Enclosing the natural occupation numbers of 3-aminoaniline

3-Aminoaniline, C₆H₈N₂, is the planar ring C(NH₂)–CH–C(NH₂)–CH–CH–CH, numbered 1 to 6 in that order, with N7 on C1 and N8 on C3. The ring atoms lie on a circle in the yz plane, with z pointing from its centre to C2 and numbers increasing from +z towards +y, and outside bonds are radial (120° angles within substituents). Its bonds, and their symmetric copies, are C1–C2 = 1.41, C3–C4 = 1.41, C4–C5 = 1.39, C1–N7 = 1.38, N–H = 1.01 and C–H = 1.09 Å. Ĥ is the Coulomb Hamiltonian of 10 π electrons (48 more are frozen) in 8 orbitals: π₁² π₂² π₃² π₄² π₅² of Hartree–Fock (RHF) in cc-pVDZ, and the 3 virtual π combinations closest to the STO-3G space. Its rounded integrals define a finite-basis problem, not the continuum one. Energies are in mEh, with totals counted from E(RHF) = −340.789 Eh. The Fock levels are π₁ −533 (18% each on C1 and C3), π₂ −481 (35% each on N7 and N8), π₃ −401 (27% on C5), π₄ −295 (48% on C2), π₅ −262 (31% each on C4 and C6), π₆ 265 (38% on C5), π₇ 282 (29% each on C1 and C3) and π₈ 490 (18% each on C1 and C3). Percentages are uncertified weights of orbitals on atoms and, below, of vectors in excitations i → a of the RHF determinant (only the largest are listed).

ψ is the lowest of 606 ¹A₁ states (in C₂v), and n₁ ≥ … ≥ n₈ are the eigenvalues of its spin-summed one-electron density matrix. Given sharp floors L under its energy and β under the next level, bound them from the energies E and occupations of trial states φ: Ritz vectors in the Hartree–Fock determinant's Krylov spaces. Bounds are rounded outwards. Widths are taken from the printed bounds; other table entries, intermediate steps and diagnostics use unrounded values.

As an exception, sums of occupations come from their rounded bounds. The margin (±) from Weyl's inequality is rounded up.

The second ¹A₁ level (60% π₅ → π₇), rounded down, is β = 273. A verified Cholesky factorization of Ĥ − β plus a rank-one term proves that only ψ lies below it (this step needs the whole matrix, and is not timed below). A converged Temple bound gives L ≈ −59.0714. By Eckart, the angle between φ and ψ has sin²θ ≤ (E − L)/(β − L). Half of any orbital's occupation is a probability, sin²α, and no measurement separates two states by more than their angle, so α moves by at most θ. By min–max this holds for each n_k.

Krylov 4 lies 0.66371 above L, so θ ≤ arcsin √(0.66371/332.071) ≈ 0.04473. Its n₆ = 0.0674 has α = 0.1846, so ψ's lies between 2 sin²(0.1846 − θ) and 2 sin²(0.1846 + θ), in [0.038, 0.104]. Its n₅ = 1.9388 has α = 1.3949, so ψ's lies between 2 sin²(1.3949 − θ) and 2 sin²(1.3949 + θ), in [1.904, 1.966]. Weyl's inequality with the trace distance gives only n₆ = 0.0674 ± 0.0895, which does not even prove it positive. The last column divides by the uncertified true n₆ = 0.0689.
φ | dimension | ms to find φ | E − L | θ ≤ | true θ (uncertified) | n₅ of φ | of ψ | n₆ of φ | of ψ | width/n₆
RHF | 1 | <0.1 | 59.1 | 0.436 | 0.29 | 2 | [1.644, 2] | 0 | [0, 0.356] | 5.2
Krylov 2 | 2 | 0.8 | 9.30 | 0.169 | 0.12 | 1.9666 | [1.827, 2] | 0.0374 | [0, 0.181] | 2.6
Krylov 4 | 4 | 2 | 0.664 | 0.0448 | 0.035 | 1.9388 | [1.904, 1.966] | 0.0674 | [0.038, 0.104] | 0.96
Krylov 6 | 6 | 2 | 0.0912 | 0.0166 | 0.014 | 1.9354 | [1.923, 1.947] | 0.0695 | [0.057, 0.083] | 0.38
Krylov 8 | 8 | 3 | 0.0117 | 0.00594 | 0.0042 | 1.9356 | [1.9313, 1.9398] | 0.0689 | [0.0646, 0.0734] | 0.13
Krylov 12 | 12 | 4 | 6.37×10⁻⁵ | 0.000438 | 0.00029 | 1.9358 | [1.93545, 1.93607] | 0.0689 | [0.06856, 0.06921] | 0.0094

With Krylov 12's θ ≤ 0.000438:
occupation | φ's natural orbital | in φ | α | in ψ
n₁ | 46% π₁ | 1.99811 | 1.54008 | [1.99805, 1.99817]
n₂ | 88% π₂ | 1.99762 | 1.53629 | [1.99755, 1.99768]
n₃ | 53% π₁ | 1.97108 | 1.45026 | [1.97087, 1.97130]
n₄ | 88% π₅ | 1.93845 | 1.39446 | [1.93814, 1.93876]
n₅ | 81% π₄ | 1.93576 | 1.39060 | [1.93545, 1.93607]
n₆ | 100% π₆ | 0.06888 | 0.18667 | [0.06856, 0.06921]
n₇ | 100% π₇ | 0.06146 | 0.17621 | [0.06116, 0.06177]
n₈ | 100% π₈ | 0.02863 | 0.11992 | [0.02841, 0.02884]

The weak occupations, from n₆ on, add up to [0.1581, 0.1599], while 10 less the others gives [0.1580, 0.1600]. Between 0.02 and 1.98, a common rule for choosing active orbitals, lie n₃ to n₈, and provably no others. Lowering L by 0.1 would widen n₆ to [0.056, 0.083], by 1 to [0.034, 0.115] and by 10 to [0.0004, 0.2463].